Random isotopes in a harmonic diamond chain: the zero-point energy

Atoms of mass 1 on the infinite diamond chain (each hub A is linked to the next through two B sites, which share a rung) have one displacement x each. An A site (1/3 of all) has 4 side bonds, and a B site has 2 side bonds and 1 rung bond. A bond costs ½K(x_i − x_j)², with K = 1 (side) and 1 (rung), and each site has a tether x². Independently, with probability 2/3, each B atom has its mass multiplied by 1/4.
Bound the quantum ground-state energy per atom, e, with ħ = 1.

Bounds and ranges, including those in percent, are rounded outwards (lower ends down, upper ends up). Gaps and other percentages come from the printed bounds.

Let ξ = 1 or 4 be the factor on a B atom's inverse mass, so that ξ_k = ⟨ξᵏ⟩ = 3, 11, 43, 171. With D the force-constant matrix in mass-weighted coordinates, e = ½ tr √D per atom. This is 1.133130 to 1.133131 if every ξ = 1, and 1.868389 to 1.868390 if every ξ = 4. It is jointly concave in the ξ's and, as a trace norm, jointly convex in their square roots. By Jensen's inequality, the uniform crystal with ξ = 3 gives e ≤ 1.6710, and that with ξ = 25/9 = ⟨√ξ⟩² gives e ≥ 1.6228. With Φ the force constants, D has the spectrum of D′ = √Φ M⁻¹ √Φ, which is linear in the ξ's. Raising one ξ lowers D′^(−1/2), and with it the slope of e in any other, so e is also concave in the probability. Two pure domains thus give e ≥ 1/3 × 1.133130 + 2/3 × 1.868389 ≥ 1.6233.

At most μ₀ = 1 mode per atom can have ω > 0. The moments μ_k = tr Dᵏ per atom are sums over closed walks on the atoms. Staying has the weight 6/m on A and 5/m on B, and stepping along a bond −K/m. Using one B atom j times brings a factor ξ_j:
μ₁ = 2 + (10/3)ξ₁ = 12
μ₂ = 12 + (8/3)ξ₁ + (50/3)ξ₂ + (2/3)ξ₁² = 628/3
μ₃ = 72 + 24ξ₁ + 20ξ₂ − 4ξ₁² + (250/3)ξ₃ + 10ξ₁ξ₂ = 12724/3
μ₄ = 432 + 192ξ₁ + (496/3)ξ₂ − (64/3)ξ₁² + (400/3)ξ₃ − 48ξ₁ξ₂ + (1250/3)ξ₄ + (200/3)ξ₁ξ₃ + 34ξ₂² = 90748

Now 2e sums ω over the modes, and μ_k sums ω²ᵏ. By Hölder's inequality, e ≤ ½√(μ₀μ₁) ≤ 1.7321 and e ≥ ½√(μ₁³/μ₂) ≥ 1.4365. Polynomials that are nonnegative for ω ≥ 0 and have no odd power beyond ω, summed over the modes, do better:
(ω − 2)²(ω − 5)²(ω² + 14ω + 59) = ω⁶ − 68ω⁴ + 2211ω² − 6860ω + 5900 ≥ 0, so 13720e ≤ 5900μ₀ + 2211μ₁ − 68μ₂ + μ₃, or e ≤ 1.6355.
ω(ω − 3)²(ω − 5)²(79ω³ + 1264ω² + 7201ω + 15360) = 79ω⁸ − 5597ω⁶ + 145549ω⁴ − 2066175ω² + 3456000ω ≥ 0, so 6912000e ≥ 2066175μ₁ − 145549μ₂ + 5597μ₃ − 79μ₄, or e ≥ 1.5763.

Such polynomials with n double roots need the moments up to μ_2n, and the best roots are Gauss nodes. The moments are exact, from an expansion in the fluctuations of ξ with the listed number of terms.
n | μ_2n/μ_(2n−1) | terms | e ≥ | e ≤ | gap/upper bound | seconds from n − 1 to n
2 | 21.4 | 149 | 1.593 | 1.630 | 2.3% | 0.002
3 | 22.3 | 398 | 1.6164 | 1.6250 | 0.53% | 0.002
4 | 22.7 | 987 | 1.62182 | 1.62380 | 0.12% | 0.003
5 | 23.1 | 2279 | 1.623401 | 1.623697 | 0.018% | 0.004
6 | 23.3 | 4727 | 1.623618 | 1.623672 | 0.0033% | 0.008
8 | 23.6 | 19997 | 1.623666 | 1.623670 | 0.00025% | 0.03
In all, 1.623666 ≤ e ≤ 1.623670.

The random mixture lies 0.022% to 0.023% above two pure domains, so zero-point motion strictly favours demixing. At other probabilities, with n = 15:
probability | μ₁ | μ₂ | e ≥ | e ≤ | excess over domains
0.1 | 19/3 | 58.26 | 1.206804 | 1.206805 | 0.012% to 0.013%
0.25 | 47/6 | 97.875 | 1.317253 | 1.317254 | 0.023% to 0.024%
0.5 | 31/3 | 164.5 | 1.501171 | 1.501172 | 0.027% to 0.028%
0.75 | 77/6 | 231.875 | 1.684883 | 1.684884 | 0.018% to 0.019%
0.9 | 43/3 | 272.66 | 1.795012 | 1.795013 | 0.008% to 0.009%